Ising model on the ABC-stacked triangular lattice, with J₁, J₂ and Y

The infinite ABC-stacked triangular lattice consists of the integer points (x, y, z) with x − y ≡ z mod 3, with metric R² = x² + xy + y² + 4z². Each site has a spin σ = ±1, and H = Σ J σᵢσⱼ + Σ Y σᵢσⱼσₖσₗ, counting each pair once, with couplings labelled by symmetry class. Y acts on every image of the rhombus (2,−1,0), (0,0,0), (3,0,0), (1,1,0) (3 per site).

class | R² | example | pairs per site
1 | 3 | (0,0,0) to (1,1,0) | 3
2 | 5 | (0,0,0) to (1,0,1) | 3

Bound the ground-state energy per site, E₀, for (J₁, J₂, Y) = (8, 4, 1), (10, −6, 1), (3, 2, 1) and (4, 2, 1).

With spatial averages C = ⟨σᵢσⱼ⟩ and U = ⟨σᵢσⱼσₖσₗ⟩, the energy per site is E = 3J₁C₁ + 3J₂C₂ + 3YU. An inequality that holds in every state of a small cluster can be averaged over all the cluster's symmetry images. That makes it a linear constraint on these moments in any configuration, periodic or not. Below, a, b, c, … are the values on a cluster's sites, in order, and brackets give the classes of their pairs. Each step adds a constraint that the last optimum violates, and minimizes E again. The steps were picked from a wider search, with the final certificate known.

For (8, 4, 1), E = 24C₁ + 12C₂ + 3U. Term by term, E ≥ −39 at the moments (C₁, C₂, U) = (−1, −1, −1).
On the equilateral triangle a (2,−1,0), b (0,0,0), c (1,1,0) [all pairs in class 1], ⟨(a+b+c)²⟩ = 3 + 6C₁ ≥ 1, as the sum is odd, so L₁ = 1 + 3C₁ ≥ 0. It was −2 at the last optimum; now linear programming gives E ≥ −23 at (−1/3, −1, −1).
On the triangle a (0,0,0), b (1,1,0), c (1,0,1) [ab in class 1; ac, bc in 2], (a+b+c)² ≥ 1 gives L₂ = 1 + C₁ + 2C₂ ≥ 0. It was −4/3; now E ≥ −15 at (−1/3, −1/3, −1).
On the rhombus a (2,−1,0), b (0,0,0), c (3,0,0), d (1,1,0), add these lines, whose means follow the arrows:
  ab + ac + bd + cd → 4C₁
  2abcd → 2U
Over 2⁴ states the least sum is −2, so L₃ = 1 + 2C₁ + U ≥ 0. It was −2/3; now E ≥ −13 at (−1/3, −1/3, −1/3).
On a (0,0,0), b (1,1,0), c (−1,2,0), d (0,3,0), e (1,0,1), f (0,2,1), add:
  2(bc + bd + cd) + ab + ac + ef → 9C₁
  2(bf + cf + df) + ae + be → 8C₂
  ce − af → 0, in a further class 3, with R² = 8
  2abcd → 2U
Over 2⁶ states the least sum is −5, so L₄ = 5 + 9C₁ + 8C₂ + 2U ≥ 0. It was −4/3; now E ≥ −11 at (−1/3, −1/3, 1/3).
The certificate is E + 11 = (7/2)L₁ + (3/2)L₄, in which no term is negative. From above, a search of periodic cells suggests σ = −1 only where y + 2z ≡ 0, 1 mod 4 (4-site cell). Per cell 8 of 12 and 8 of 12 pairs are antiparallel, which matches the optimum, so E₀ = −11.
Relative to the ordering energy (a uniformly random configuration’s energy minus this one’s), 11, the gap went 255%, 109%, 36%, 18%, 0, and dropping one constraint reopens it to 64% (L₁) or 18% (L₄). For general couplings the multipliers are (2J₁ − J₂ − 5Y)/2 on L₁, (3J₂ − 12Y)/2 on L₂ and 3Y/2 on L₄. Varying J₂ alone, the proof holds for 4 ≤ J₂ ≤ 11.

For (10, −6, 1), E = 30C₁ − 18C₂ + 3U. With L₁ to L₄, E ≥ −29 at (−1/3, 1, −1/3).
On the sites of L₂, (a+b−c)² ≥ 1 gives L₅ = 1 + C₁ − 2C₂ ≥ 0. It was −4/3; now E ≥ −17 at (−1/3, 1/3, −1/3).
On the sites of L₄, add:
  2(ab + ac + bc + bd + cd) + ef → 11C₁
  −(ae + be + bf + cf) − 2df → −6C₂
  af − ce → 0, in class 3
  2abcd → 2U
Over 2⁶ states the least sum is −5, so L₆ = 5 + 11C₁ − 6C₂ + 2U ≥ 0. It was −4/3; now E ≥ −15 at (−1/3, 1/3, 1/3).
The certificate is E + 15 = 3L₁ + (9/2)L₅ + (3/2)L₆. Take σ = −1 only where y ≡ 0, 1 mod 4 (4-site cell). Per cell 8 of 12 and 4 of 12 pairs are antiparallel, which matches the optimum, so E₀ = −15.
Relative to the ordering energy, 15, the gap went 93%, 13%, 0, and dropping one constraint reopens it to 10% (L₁), 18% (L₅) or 13% (L₆). For general couplings the multipliers are (2J₁ + J₂ − 8Y)/2 on L₁, (−3J₂ − 9Y)/2 on L₅ and 3Y/2 on L₆. Varying J₂ alone, the proof holds for −12 ≤ J₂ ≤ −3. Above −3 the structure is beaten by σ = +1 only where y ≡ 0 mod 3 (3-site cell), with moments (−1/3, 1/9, −1/3).

For (3, 2, 1), E = 9C₁ + 6C₂ + 3U. With L₁ to L₆, E ≥ −21/4 at (0, −3/8, −1).
On a (2,−1,0), b (0,0,0), c (1,1,0), d (−1,2,0), e (0,3,0), f (1,0,1), g (0,2,1), add:
  ab + ac + bc + bd + cd + ce + de + fg → 8C₁
  af + bf + cf + cg + dg + eg → 6C₂
  abcd + bcde → 2U
Over 2⁷ states the least sum is −4, so L₇ = 2 + 4C₁ + 3C₂ + U ≥ 0. It was −1/8; now E ≥ −5 at (0, −1/3, −1).
The certificate is E + 5 = (1/2)L₃ + 2L₇ + (1/2)(1 + U). Take σ = −1 only at (0,0,0), (3,0,0), (1,0,1), (0,1,2), with periods (4,−2,0), (2,2,0), (2,0,2) (8-site cell). Per cell 12 of 24 and 16 of 24 pairs are antiparallel, which matches the optimum, so E₀ = −5.
Relative to the ordering energy, 5, the gap went 5.0%, 0, and dropping one constraint reopens it to 5.3% (L₃) or 5.0% (L₇). As C₁ = (1/2)L₃ − (1/2)(1 + U), any configuration within ε of E₀ has −ε ≤ C₁ ≤ ε.

For (4, 2, 1), E = 12C₁ + 6C₂ + 3U. With L₁ to L₇, E ≥ −17/3 at (−1/3, −1/9, −1/3).
The certificate is E + 17/3 = (2/3)L₁ + L₃ + 2L₇. Take σ = −1 only where 2x + z ≡ 0, 1, 3 mod 6 (6-site cell). Per cell 12 of 18 and 10 of 18 pairs are antiparallel, which matches the optimum, so E₀ = −17/3.
Relative to the ordering energy, 17/3, dropping one constraint reopens the gap to 4.3% (L₁), 6.8% (L₃) or 5.9% (L₇). The simpler choice of σ = −1 only where y + 2z ≡ 0, 1 mod 4 (4-site cell) has moments (−1/3, −1/3, 1/3), so the certificate's nonzero term is L₃ = 2/3, and it lies 2/3 above the lower bound.

The searches whose results were kept took 1 s.